Quantum Max Cut on a graph with 7 vertices and 13 edges

On 7 qubits, hᵢⱼ = (1 − SWAPᵢⱼ)/2 projects on a singlet. Bound the top eigenvalue λ of Σ hᵢⱼ over the 13 edges 1–2, 1–3, 2–3, 2–4, 2–6, 3–4, 3–5, 4–5, 4–6, 4–7, 5–6, 5–7, 6–7.

Bounds are rounded outwards (lower ones down, upper ones up). Percentages come from the printed bounds, and the share of λ that the matching achieves is rounded down.

Any state's score bounds λ from below. A maximum cut, {1,3,6,7} | {2,4,5}, misses 1–3, 2–4, 4–5, 6–7, and scores 9/2 as a product state. Singlets on the matching 2–6, 3–5, 4–7 leave 1/4 on the other edges, and score 3 + 10/4 = 5.5.

From above, a star of d edges has Σh ≤ (d+1)/2, so the positive parts of 2⟨h⟩ − 1 form a fractional matching. Its dual, yᵢ + yⱼ ≥ 1 with y = 1/2 on every vertex, gives λ ≤ (13 + 3.5)/2 = 8.25.

Squares of Hermitian operators are nonnegative, and expand by h² = h and {hᵢⱼ, hᵢₖ} = (hᵢⱼ + hᵢₖ − hⱼₖ)/2. Images are under (2 3)(5 6).
  (4 − 2(h₁₂ + h₂₄ + h₂₆) − h₂₃)² = 16 − 7(h₁₂ + h₂₄ + h₂₆) − 4h₂₃ − (h₁₃ + h₃₄ + h₃₆) − 2(h₁₄ + h₁₆ + h₄₆), weight 7, 2 images
  (5 − 2(h₂₄ + h₃₄) − (h₄₅ + h₄₆) − 3h₄₇)² = 25 − 9(h₂₄ + h₃₄) − 5(h₄₅ + h₄₆) − 12h₄₇ − 2h₂₃ − (h₂₅ + h₂₆ + h₃₅ + h₃₆) − 3(h₂₇ + h₃₇) − 0.5h₅₆ − 1.5(h₅₇ + h₆₇), weight 2
  (2 − (h₂₆ + h₄₆ + h₅₆ + h₆₇))² = 4 − 1.5(h₂₆ + h₄₆ + h₅₆ + h₆₇) − 0.5(h₂₄ + h₂₅ + h₂₇ + h₄₅ + h₄₇ + h₅₇), weight 24, 2 images
  (5 − 3(h₄₇ + h₅₇ + h₆₇))² = 25 − 12(h₄₇ + h₅₇ + h₆₇) − 4.5(h₄₅ + h₄₆ + h₅₆), weight 3
  (3 − 2(h₁₂ + h₁₃ + h₂₃))² = 9 − 6(h₁₂ + h₁₃ + h₂₃), weight 5
The weighted sum is ≥ 0, with constant 2×7×16 + 2×25 + 2×24×4 + 3×25 + 5×9 = 586. Dropping non-edges, each coefficient of −h should reach 86:
  1–2, 1–3: 7×7 + 7×1 + 5×6 = 86
  2–3: 2×7×4 + 2×2 + 5×6 = 90
  2–4, 3–4: 7×7 + 7×1 + 2×9 + 24×0.5 = 86
  2–6, 3–5: 7×7 + 2×1 + 24×1.5 = 87
  4–5, 4–6: 7×2 + 2×5 + 24×0.5 + 24×1.5 + 3×4.5 = 85.5, short by 0.5 each
  4–7: 2×12 + 2×24×0.5 + 3×12 = 84, short by 2
  5–6: 2×0.5 + 2×24×1.5 + 3×4.5 = 86.5
  5–7, 6–7: 2×1.5 + 24×0.5 + 24×1.5 + 3×12 = 87
Since h ≤ 1, λ ≤ (586 + 3)/86 < 6.8489.

Diagonalization certifies 6.26165 ≤ λ ≤ 6.26166. Measured from the lower end, the stars are 32% off and these squares 9.4%. At level k of a hierarchy, a semidefinite program finds the best sum of squares of degree-k polynomials in Paulis or swaps:
  Pauli level 1 (13 moments): λ ≤ 8.0726, 29% off
  swap level 1 (70 moments): λ ≤ 6.4335, 2.7% off
  Pauli level 2 (70 moments): λ ≤ 6.3794, 1.9% off
  swap level 2 (127 moments, 0.6 s): λ ≤ 6.26166, <0.001% off

Uncertified ⟨h⟩ at swap level 1 (in brackets, the top eigenstate), for one edge of each symmetry class: 0.57 (0.47) on 1–2, 0.31 (0.42) on 2–3, 0.50 (0.47) on 2–4, 0.70 (0.77) on 2–6, 0.20 (0.13) on 4–5, 0.77 (0.84) on 4–7, 0.60 (0.42) on 5–6, 0.41 (0.46) on 5–7. The relaxation puts 7.692 on the 21 pairs within {1…7}, where a total spin ≥ 1/2 allows (7 − 1)(7 + 3)/8 = 7.5. That constraint alone gives 6.3661, closing 39% of the gap.

Total spin 7/2 scores 0. For each lower total spin S, the top eigenvalue, and its bound from swap level 1 with ⟨hS²⟩ = S(S+1)⟨h⟩ imposed:
  S = 5/2, irrep [6,1], dimension 7 − 1 = 6: x/2 ≈ 3.077, where x⁴ − 16x³ + 90x² − 206x + 154 = 0; bound 3.080
  S = 3/2, irrep [5,2], dimension 21 − 7 = 14: 5.116; bound 5.194
  S = 1/2, irrep [4,3], dimension 35 − 21 = 14: 6.262; bound 6.355
Only S = 1/2 has a bound reaching λ.

By the printed squares alone, the matching achieves 5.5/6.8489 ≥ 80.3% of λ.